What does it cost to align the spins of Cm⁶⁶⁺?

Cm⁶⁶⁺ (zinc-like curium) has 30 electrons and a fixed nucleus, with H = Σᵢ(−½∇ᵢ² − 96/rᵢ) + W (continuum, nonrelativistic, atomic units), where W sums 1/rᵢⱼ over 435 pairs. Bound the lowest energy E(S) at total spin S = 0, 2, 5, 7, 9, 10, 11, 14 and 15, and compare it with the ground state's, E₀.

Bounds, including those on the percentage cost of full polarization, are rounded outwards (lower ones down, upper ones up). Gaps and percentages come from the printed numbers.

The Hartree–Fock determinant [Ar] 3d¹⁰ 4s² ¹S gives E₀ ≤ −24547. A multiplet of spin S or more has a component with 15 + S electrons up and 15 − S down, which fill levels separately. Without W, shell n holds n² of each at −4608/n²:

S | up, by shell | down, by shell | Σ 1/(2n²) | E(S) ≥
0 | 1 + 4 + 9 + 1 | 1 + 4 + 9 + 1 | 49/16 | −28224
2 | 1 + 4 + 9 + 3 | 1 + 4 + 8 | 875/288 | −28000
5 | 1 + 4 + 9 + 6 | 1 + 4 + 5 | 427/144 | −27328
7 | 1 + 4 + 9 + 8 | 1 + 4 + 3 | 35/12 | −26880
9 | 1 + 4 + 9 + 10 | 1 + 4 + 1 | 413/144 | −26432
10 | 1 + 4 + 9 + 11 | 1 + 4 | 91/32 | −26208
11 | 1 + 4 + 9 + 12 | 1 + 3 | 11/4 | −25344
14 | 1 + 4 + 9 + 15 | 1 | 79/32 | −22752
15 | 1 + 4 + 9 + 16 | 0 | 2 | −18432

This already excludes S ≥ 14 for the ground state. Smearing the 30 electrons to Gaussians of width s lowers their repulsion, and their difference from a screening charge (charges q shaped like exp(−r²/a²)) has a positive Coulomb energy. Dropping that square gives Onsager's inequality W ≥ Σᵢu(rᵢ) − D, with u(r) = maxₛ[Σq erf(r/√(a² + s²))/r − 1/(√(2π)s)] and D = ΣΣqq′/√(π(a² + a′²)). That leaves independent electrons, whose lowest levels we add up. In −½∇² − 96/r + u with no condition on the spin, (q, a) = (1.6, 0.015), (5.7, 0.042), (17.1, 0.11), (5.6, 0.22) gives D ≤ 3582.93 and, per electron, the lower bounds 1s² −4222.80, 2s² −871.21, 2p⁶ −851.74, 3s² −329.38, 3p⁶ −320.03, 3d¹⁰ −302.59, 4s² −170.27, so E₀ ≥ −21243.84 − 3582.93 ≥ −24827.

Refitting the screening for each S, and taking a determinant of that spin, brackets each excitation energy:

S | determinant | E(S) ≤ | E(S) ≥ | E(S) − E₀
0 | [Ar] 3d¹⁰ 4s² | −24547 | −24827 | 0 to 280
2 | [Ar] 3d⁹ 4s 4p² | −24411 | −24685 | 0 to 416
5 | [Ar] 3d⁶ 4s 4p³ 4d² | −23988 | −24247 | 300 to 839
7 | [Ne] 3s² 3p⁵ 3d⁵ 4s 4p³ 4d⁴ | −23680 | −23927 | 620 to 1147
9 | [Ne] 3s² 3p³ 3d⁵ 4s 4p³ 4d⁵ 4f | −23345 | −23579 | 968 to 1482
10 | [Ne] 3s 3p³ 3d⁵ 4s 4p³ 4d⁵ 4f² | −23165 | −23392 | 1155 to 1662
11 | 1s² 2s² 2p⁵ 3s 3p³ 3d⁵ 4s 4p³ 4d⁵ 4f³ | −22451 | −22664 | 1883 to 2376
14 | 1s² 2s 2p³ 3s 3p³ 3d⁵ 4s 4p³ 4d⁵ 4f⁶ | −20248 | −20415 | 4132 to 4579
15 | 1s 2s 2p³ 3s 3p³ 3d⁵ 4s 4p³ 4d⁵ 4f⁷ | −16110 | −16242 | 8305 to 8717

Here are the certificates for four of these rows. For S = 2, (q, a) = (1.6, 0.015), (5.8, 0.042), (16.2, 0.11), (6.3, 0.23) and D ≤ 3484.35 (the unrounded sum of self-energies near 68.1, 320, 952, 68.8 and cross terms near 235, 263, 49.3, 900, 176, 452). For S = 5, (q, a) = (1.7, 0.015), (6.1, 0.043), (13.1, 0.11), (9, 0.24) and D ≤ 3255.64 (the unrounded sum of self-energies near 76.9, 345, 622, 135 and cross terms near 257, 226, 71.8, 763, 254, 504). For S = 10, (q, a) = (1.6, 0.015), (5.5, 0.042), (9.3, 0.095), (13.5, 0.24) and D ≤ 2968.54 (the unrounded sum of self-energies near 68.1, 287, 363, 303 and cross terms near 223, 175, 101, 556, 344, 549). For S = 15, (q, a) = (2.2, 0.027), (8.1, 0.084), (19.6, 0.22) and D ≤ 2287.87 (the unrounded sum of self-energies near 71.5, 312, 697 and cross terms near 228, 220, 761). Lower bounds on the filled levels:

subshell | S = 2 | S = 5 | S = 10 | S = 15
1s | 1↑ 1↓ −4227.26 | 1↑ 1↓ −4237.95 | 1↑ 1↓ −4257.54 | 1↑ −4355.09
2s | 1↑ 1↓ −875.50 | 1↑ 1↓ −886.32 | 1↑ 1↓ −900.47 | 1↑ −945.05
2p | 3↑ 3↓ −856.14 | 3↑ 3↓ −867.30 | 3↑ 3↓ −882.39 | 3↑ −935.13
3s | 1↑ 1↓ −331.96 | 1↑ 1↓ −337.95 | 1↑ −345.63 | 1↑ −360.02
3p | 3↑ 3↓ −322.76 | 3↑ 3↓ −329.20 | 3↑ −337.48 | 3↑ −354.13
3d | 5↑ 4↓ −305.78 | 5↑ 1↓ −313.47 | 5↑ −323.04 | 5↑ −342.55
4s | 1↑ −171.39 | 1↑ −173.60 | 1↑ −176.45 | 1↑ −181.02
4p | 2↑ −167.15 | 3↑ −169.50 | 3↑ −172.55 | 3↑ −177.77
4d | empty | 2↑ −162.39 | 5↑ −165.85 | 5↑ −171.52
4f | empty | empty | 2↑ −158.23 | 7↑ −162.96

So E(2) ≥ −21200.55 − 3484.35 ≥ −24685, E(5) ≥ −20991.14 − 3255.64 ≥ −24247, E(10) ≥ −20423.44 − 2968.54 ≥ −23392 and E(15) ≥ −13953.34 − 2287.87 ≥ −16242. As −24247 > −24547, every ground state of Cm⁶⁶⁺ has S ≤ 4. S = 2 is not excluded: its determinant is 136 above the best one, but its gap is 274. Between neighbouring rows the bounds prove E(2) < E(5), E(5) < E(7), E(7) < E(9), E(10) < E(11), E(11) < E(14) and E(14) < E(15).

Each gap, split by evaluating the steps in the determinant, against its exchange energy X (uncertified):

S | gap | smearing loss | dropped square | the rest | X | gap/X
0 | 280 | 125 | 153 | 2 | 301 | 0.93
2 | 274 | 123 | 150 | 1 | 297 | 0.92
5 | 259 | 114 | 142 | 3 | 286 | 0.91
7 | 247 | 109 | 137 | 1 | 282 | 0.88
9 | 234 | 102 | 131 | 1 | 282 | 0.83
10 | 227 | 99 | 127 | 1 | 283 | 0.80
11 | 213 | 92 | 119 | 2 | 275 | 0.77
14 | 167 | 70 | 95 | 2 | 262 | 0.64
15 | 132 | 50 | 81 | 1 | 241 | 0.55

From S = 0 to 15 the antiparallel pairs, which no Fermi hole keeps apart, go from 225 to 0, and the smearing loss from 42% to 21% of X. Full polarization costs between 33.8% and 35.2% of the total binding energy.